Ground state of 19 particles with the Coulomb repulsion 1/r on a sphere under gravity

19 identical classical particles lie on the sphere ρ² + z² = 1, each with the energy U = 2(1 + z) (ρ is the distance from the z axis). Each of the 171 pairs adds v = 1/r, with r the straight-line distance. Enclose the lowest energy E₀ over all configurations.

Bounds are rounded outwards (lower ones down, upper ones up). Gaps come from the printed bounds.

The tangent in r² at r = 1.45 gives v ≥ 1.0344 − 0.16401r² (rounded outwards). All points lie in a ball of squared radius 1, so Σ_pairs r² ≤ 361, while U ≥ 0, and E₀ ≥ 117.6.

The best of 600 numerical descents (point group C2v), with its particles grouped by place on the meridian, and with distances and energies from the unrounded positions:
particles | ρ | z | azimuths φ (°) | nearest r | ΣU | Σv within
4 | 0.705 | 0.709 | 41 139 221 319 | 0.893 | 13.673 | 5.454
2 | 0.993 | 0.116 | 90 270 | 0.781 | 4.466 | 0.503
6 | 0.99 to 1 | −0.13 to −0.05 | 0 46 134 180 226 314 | 0.72 to 0.79 | 10.726 | 11.638
6 | 0.68 to 0.75 | −0.74 to −0.66 | 30 90 150 210 270 330 | 0.68 to 0.72 | 3.450 | 15.617
1 | 0 | −1 | – | 0.724 | 0 | 0
Pairs between rows add 6.602 (1 with 2), 18.232 (1 with 3), 14.127 (1 with 4), 2.164 (1 with 5), 10.097 (2 with 3), 9.140 (2 with 4), 1.338 (2 with 5), 30.583 (3 with 4), 4.491 (3 with 5), 7.956 (4 with 5). The total, verified and rounded up, gives E₀ ≤ 170.257.

Let K(x, x′) = Σ_m K_m(s, s′) cos m(φ − φ′), s being the place on the meridian. If each K_m is a positive semidefinite form in a few functions of s, then Σ_ij K, with i = j included, is a sum of squares. Subtracting it and sharing the one-body terms among the pairs gives E₀ ≥ 171 min [v − 2K(x, x′) + W(x) + W(x′)] with W = [U − K(x, x)]/18. With functions adapted to the trial configuration above, a semidefinite program picks K at sampled positions, and the minimum is then bounded rigorously on small cells that cover all positions. Its dual, the relaxed optimum, is a pair distribution that no configuration need have. The table gives its (uncertified) particle count and mean z in zones cut midway between the rows above. Gaps are relative to 19a|v′(a)| = 26.5, with a = 0.718 the median nearest distance.
functions for m = 0, 1, … | relaxed optimum | lower bound | gap | seconds
4 3 1 | 4.32 at 0.58, 0.37 at 0.25, 5.42 at −0.17, 7.93 at −0.63, 0.96 at −0.98 | 160.41 | 37% | 4.2
6 3 3 1 1 | 3.53 at 0.63, 4.17 at 0.19, 2.95 at −0.32, 7.77 at −0.66, 0.58 at −0.99 | 166.13 | 16% | 4.5
8 6 4 4 3 1 1 | 3.63 at 0.67, 3.03 at 0.26, 4.43 at −0.2, 7.07 at −0.66, 0.84 at −0.96 | 169.545 | 2.7% | 5.8
11 8 7 6 5 5 4 2 1 1 | 3.31 at 0.72, 3.6 at 0.26, 4.81 at −0.19, 6.44 at −0.68, 0.84 at −0.98 | 170.062 | 0.74% | 11
13 12 11 10 9 8 7 6 5 4 2 1 1 | 3.53 at 0.7, 3.38 at 0.24, 4.61 at −0.18, 6.62 at −0.67, 0.86 at −0.97 | 170.085 | 0.65% | 13

A harmonic costs nothing on a thin ring where its own sum vanishes. On the trial's first row of 6, the unrounded angles give Σ_ij cos m(φ − φ′) = 0, 3.33, 0, 3.94, 0, 6.37, 0, 35.27, 0, 1.28, 0, 3.47 for m = 1 to 12. Of the best kernel's gap of 0.172 (with shares from unrounded values), 37% is the trial's Σ_ij K, led by m = 2 (14%), m = 4 (12%), m = 0 (5%) and m = 6 (4%). Passing from sampled positions to whole cells loses 17%, and the rest is pairs above the minimum.

The number n of particles with z > cos(11π/32) ≈ 0.471 is 4 in the trial and 3.33 in the best kernel's relaxed optimum. Adding up the table's zones by their means would give 3.53, but the cut runs through a zone. Once n is fixed, pairs with two, one or no particles there can have separate minima. For n = 4 a new kernel gives 6 × 0.994812 + 60 × 0.994734 + 105 × 0.994633 ≥ 170.089. One more kernel is made for n = 0 to 3 together and one for n = 5 to 19 together (34 s in all), and each n takes the best bound from any kernel, the earlier ones included:
n | E, at least
0 | 170.085
1 | 170.086
2 | 170.087
3 | 170.088
4 | 170.090
5 | 170.093
6 | 170.107
7 | 170.121
8 | 170.134
9 | 170.148
10 | 170.161
11 | 170.173
12 | 170.185
13 | 170.197
14 | 170.209
15 | 170.220
16 | 170.231
17 | 170.242
18 | 170.252
19 | 170.262
Bounds above 170.257 rule out all but n = 0 to 18 for a ground state. In all, 170.085 ≤ E₀ ≤ 170.257, a gap of 0.65% against the tangent's 199%.